11 repelling beads joined by 10 springs into a star with arms of 1, 1, 1, 1, 1 and 5 springs

Classical beads a to k move in a plane. Each of the springs ab, bc, bd, be, bf, bg, gh, hi, ij, jk has the energy r²/2, and each of the 55 pairs of beads adds −ln r, r being their distance. Springs can cross. Enclose the lowest energy E₀.

Bounds are rounded outwards (lower ones down, upper ones up), the best c down, and energies in other dimensions up. Unless stated otherwise, gaps come from the printed bounds, and shares of the gap are rounded so that they add up.

For any w > 0, −ln r ≥ m(w) − wr²/2 with m = (1 + ln w)/2, and equality at w = 1/r². Giving each pair a weight w leaves Σ m(w) plus a quadratic form in the positions, with the matrix Ω = L − L(w), where L is the springs' graph Laplacian and L(w) that of the weights. So Ω ⪰ 0 proves E₀ ≥ Σ m(w).

Equal weights. The degrees are 1, 6, 1, 1, 1, 1, 2, 2, 2, 2, 1, and det(λ − L) = λ(λ − 1)⁴(λ⁶ − 16λ⁵ + 91λ⁴ − 232λ³ + 266λ² − 116λ + 11). Its lowest nonzero root, 0.12881, must cover the eigenvalue 11w of L(w), so w = 0.01171 and E₀ ≥ −94.81.

Paths. There are 10, 19, 8, 7, 6, 5 pairs at graph distances D = 1, 2, 3, 4, 5, 6. Try w = c/D². By Cauchy–Schwarz a pair's r² is at most D times the sum of r² along a shortest path, so it loads each spring there by c/D, shared equally among such paths. The loads, divided by c, are
bg: 1 + 6/2 + 6/3 + 6/4 + 6/5 + 5/6 = 9.5333
gh: 1 + 2/2 + 7/3 + 7/4 + 6/5 + 5/6 = 8.1167
hi: 1 + 2/2 + 3/3 + 7/4 + 6/5 + 5/6 = 6.7833
ij: 1 + 2/2 + 2/3 + 2/4 + 6/5 + 5/6 = 5.2
ab bc bd be bf: 1 + 5/2 + 1/3 + 1/4 + 1/5 + 1/6 = 4.45
jk: 1 + 1/2 + 1/3 + 1/4 + 1/5 + 5/6 = 3.1167
Loads up to 1 keep Ω ⪰ 0, so c ≈ 0.1049. The unrounded c gives m ≈ −0.6274, −1.3205, −1.7260, −2.0137, −2.2368, −2.4192 and E₀ ≥ −84.79. Testing Ω directly allows c = 0.1526, for −74.48.

Free weights. E is convex in the Gram matrix of the beads, so its minimum in 10 dimensions is easy to find, and its unrounded distances give the best w, here rounded down.
pairs | D | r | w | m | r in 2D
ab bc bd be bf | 1 | 1.926 | 0.269 | −0.1565 | 1.60–2.08
bg | 1 | 3.569 | 0.0785 | −0.7723 | 3.65
gh | 1 | 3.037 | 0.108 | −0.6128 | 3.06
hi | 1 | 2.653 | 0.142 | −0.4760 | 2.66
ij | 1 | 2.222 | 0.202 | −0.2997 | 2.22
jk | 1 | 1.585 | 0.397 | 0.0381 | 1.59
ac ad ae af cd ce cf de df ef | 2 | 2.781 | 0.129 | −0.5240 | 1.76–3.58
ag cg dg eg fg | 2 | 4.695 | 0.0453 | −1.0472 | 3.51–5.73
bh | 2 | 6.606 | 0.0229 | −1.3883 | 6.71
gi | 2 | 5.691 | 0.0308 | −1.2401 | 5.72
hj | 2 | 4.876 | 0.042 | −1.0850 | 4.88
ik | 2 | 3.808 | 0.0689 | −0.8375 | 3.81
ah ch dh eh fh | 3 | 7.597 | 0.0173 | −1.5285 | 6.40–8.79
bi | 3 | 9.259 | 0.0116 | −1.7284 | 9.37
gj | 3 | 7.913 | 0.0159 | −1.5707 | 7.94
hk | 3 | 6.461 | 0.0239 | −1.3669 | 6.47
ai ci di ei fi | 4 | 10.197 | 0.00961 | −1.8225 | 9.01–11.45
bj | 4 | 11.482 | 0.00758 | −1.9411 | 11.60
gk | 4 | 9.499 | 0.011 | −1.7549 | 9.53
aj cj dj ej fj | 5 | 12.392 | 0.00651 | −2.0172 | 11.21–13.67
bk | 5 | 13.067 | 0.00585 | −2.0707 | 13.18
ak ck dk ek fk | 6 | 13.963 | 0.00512 | −2.1373 | 12.78–15.26
Ω has the diagonal 0.131, 4.529, 0.131, 0.131, 0.131, 0.131, 1.529, 1.575, 1.497, 1.303, 0.468, and exact elimination finds only the positive pivots 0.131, 0.454, 0.004, 0.003, 0.003, 0.003, 0.406, 0.338, 0.212, 0.02. So E₀ ≥ −65.90. Weights of 14 digits (<0.01 s) give −65.85, and with the best of 150 descents in 2D,
−65.85 ≤ E₀ ≤ −64.55.

Relative to the spring energy, which the virial theorem fixes at 27.5, the gap is 110% with equal weights, 74% with paths, 36% with the best c and 4.7% with free weights. The relaxed optimum spans 5 dimensions (numerically), with Σx² = 302, 3.87, 3.87, 3.87, 3.87 along its principal axes. The trial has Σx² = 311, 9.59. Of the gap, from unrounded values, 0.6% is the quadratic form Ω, and the tangents lose 99.4%, led by the rows of ac (61.9%), ag (16.3%) and ah (6.7%). The best energies found in 1D (−58.38) and in 3D (−65.45) obey the same bound.